The first gap of a non-separable two-dimensional optical lattice, without searching the zone

An atom in the infinite continuum has H = −(∂x² + 2∂y²) + V, of period 2π in each coordinate, with

V = −C₁ − C₂ + 0.3 C₃
C₁ = cos x
C₂ = cos y
C₃ = cos 2x cos 2y

All quantities are dimensionless, and Eₙ(k) is the nth Bloch level. Bound Δ = min E₂(k) − max E₁(k).

Bounds are rounded outwards (lower ones down, upper ones up). Percentages and bounds on Δ come from the printed numbers.

First compare with separable potentials. For factors in [−1, 1], a product falls short of 1 by at most the sum of their shortfalls, and is at most the mean of their squares. Both bounds are exact at the origin:

−1 + cos 2x + cos 2y ≤ C₃ ≤ 1/2 + (1/4) cos 4x + (1/4) cos 4y
V ≥ V₋ = −0.3 − cos x + 0.3 cos 2x − cos y + 0.3 cos 2y
V ≤ V₊ = 0.15 − cos x + 0.075 cos 4x − cos y + 0.075 cos 4y

Their bands are sums of one-dimensional bands, whose edges are periodic or antiperiodic levels. Leaving out the constants:

axis | V₋: band 1 starts above | V₋: band 2 starts above | V₊: band 1 ends below
x | −0.337 | 0.507 | −0.347
y | −0.213 | 0.882 | −0.055

So E₁ ≤ 0.15 − 0.347 − 0.055 = −0.252 and, exciting along x, E₂ ≥ −0.3 + 0.507 − 0.213 = −0.006. That proves Δ ≥ 0.246.

Next put walls at x, y = ±π. Every Bloch state is allowed by free (Neumann) walls, and every state within hard (Dirichlet) walls obeys any Bloch condition. So at all k, E₂ is at least the second free level N₂, and E₁ at most the first hard level D₁. The box's states separate by parity. Term by term V ≥ −(1×1 + 1×1 + 0.3×1) = −2.3, and subdividing the cell proves V ≥ v = −1.72.

The factor cosⁿ(x/2) vanishes on the walls, and has ⟨−∂x²⟩ = n²/(8n − 4) and ⟨cos hx⟩ = n!²/[(n − h)!(n + h)!]. The product with n = 2 and 1 has kinetic energy 1/3 + 1/2, and ⟨C₁⟩ = 2/3, ⟨C₂⟩ = 1/2 and ⟨C₃⟩ = 0. So D₁ ≤ −0.333, which with the bound from V₋ gives Δ ≥ 0.327.

N₂ is the least of the second all-even free level and the other parities' lowest ones. To see how one is bounded, take the lowest that is odd only in x.

function | kinetic energy t | mean square
f₁ = sin(x/2) | 0.25 | 1/2
f₂ = sin(3x/2) | 2.25 | 1/2
f₃ = sin(x/2) cos y | 2.25 | 1/4
f₄ = sin(3x/2) cos y | 4.25 | 1/4
f₅ = sin(5x/2) cos y | 8.25 | 1/4
f₆ = sin(x/2) cos 2y | 8.25 | 1/4
f₇ = sin(3x/2) cos 2y | 10.25 | 1/4
f₈ = sin(5x/2) cos 2y | 14.25 | 1/4
f₉ = sin(3x/2) cos 3y | 20.25 | 1/4
f₁₀ = sin(5x/2) cos 3y | 24.25 | 1/4

C₁f₁ = −(1/2) f₁ + (1/2) f₂
C₂f₁ = f₃
C₃f₁ = −(1/2) f₇ + (1/2) f₈
Vf₁ = 0.5 f₁ − 0.5 f₂ − f₃ − 0.15 f₇ + 0.15 f₈
C₁f₃ = −(1/2) f₃ + (1/2) f₄
C₂f₃ = (1/2) f₁ + (1/2) f₆
C₃f₃ = −(1/4) f₄ + (1/4) f₅ − (1/4) f₉ + (1/4) f₁₀
Vf₃ = −0.5 f₁ + 0.5 f₃ − 0.575 f₄ + 0.075 f₅ − 0.5 f₆ − 0.075 f₉ + 0.075 f₁₀

Orthogonal to f₁ and f₃, H ≥ t + v ≥ 2.25 − 1.72 = 0.53. So E = 0.03 is a lower bound if the Schur complement of H − E on f₁ and f₃ is nonnegative. Each other function lowers that by at most the product of its couplings over t + v − E, which leaves 1/2 × [[a, b], [b, c]], with
a = 0.72 − 0.25/0.5 − 0.01125/8.5 − 0.01125/12.5 ≥ 0.217
c = 1.36 − 0.1653125/2.5 − 0.1278125/6.5 − 0.0028125/18.5 − 0.0028125/22.5 ≥ 1.273
b = −0.5
As a > 0 and ac ≥ b², this level is at least 0.03. That is above the −0.006 from V₋.

In large bases of sines and cosines, Ritz's method and a Schur complement, with V ≥ −1.72 on the omitted functions, give:

walls | first function | its energy | lowest level | second level
free | 1 | 0 | [−0.605, −0.604] | [1.068, 1.069]
free | sin(y/2) | 1 | [0.541, 0.542] | –
free | sin(x/2) | 0.75 | [0.35956, 0.35957] | –
free | sin(x/2) sin(y/2) | 1.75 | [1.532, 1.533] | –
hard | cos(x/2) cos(y/2) | −0.25 | [−0.39820, −0.39819] | –

So N₂ ≥ 0.35956, from the sin(x/2) level, D₁ ≤ −0.39819, and Δ ≥ 0.75775. Conversely, E₂ ≤ 0.35957 at k = (1/2, 0) and E₁ ≥ −0.39820 at (1/2, 1/2), so Δ ≤ 0.75777. Reflected in the walls, a box's states are Bloch states, and here the walls lose nothing within the precision. Smaller bases, with at least one function for each level, fall short of that upper bound on Δ as follows.

kinetic energy up to | free functions | N₂ ≥ | D₁ ≤ | Δ ≥ | relative shortfall | time
1 | 5 | −0.56 | −0.24 | −0.32 | 142% | 8 ms
2.5 | 9 | 0.32 | −0.24 | 0.56 | 26% | 18 ms
5 | 16 | 0.3564 | −0.3953 | 0.7517 | 0.80% | 8 ms
10 | 28 | 0.3588 | −0.3970 | 0.7558 | 0.26% | 10 ms
20 | 51 | 0.35955 | −0.39818 | 0.75773 | 0.0053% | 10 ms

Moving one pair of walls to 0 and 2π gives N₂ ≥ −0.573 and D₁ ≤ 0.529 for x; N₂ ≥ −0.43 and D₁ ≤ 0.572 for y. Each of these fails to separate the bands.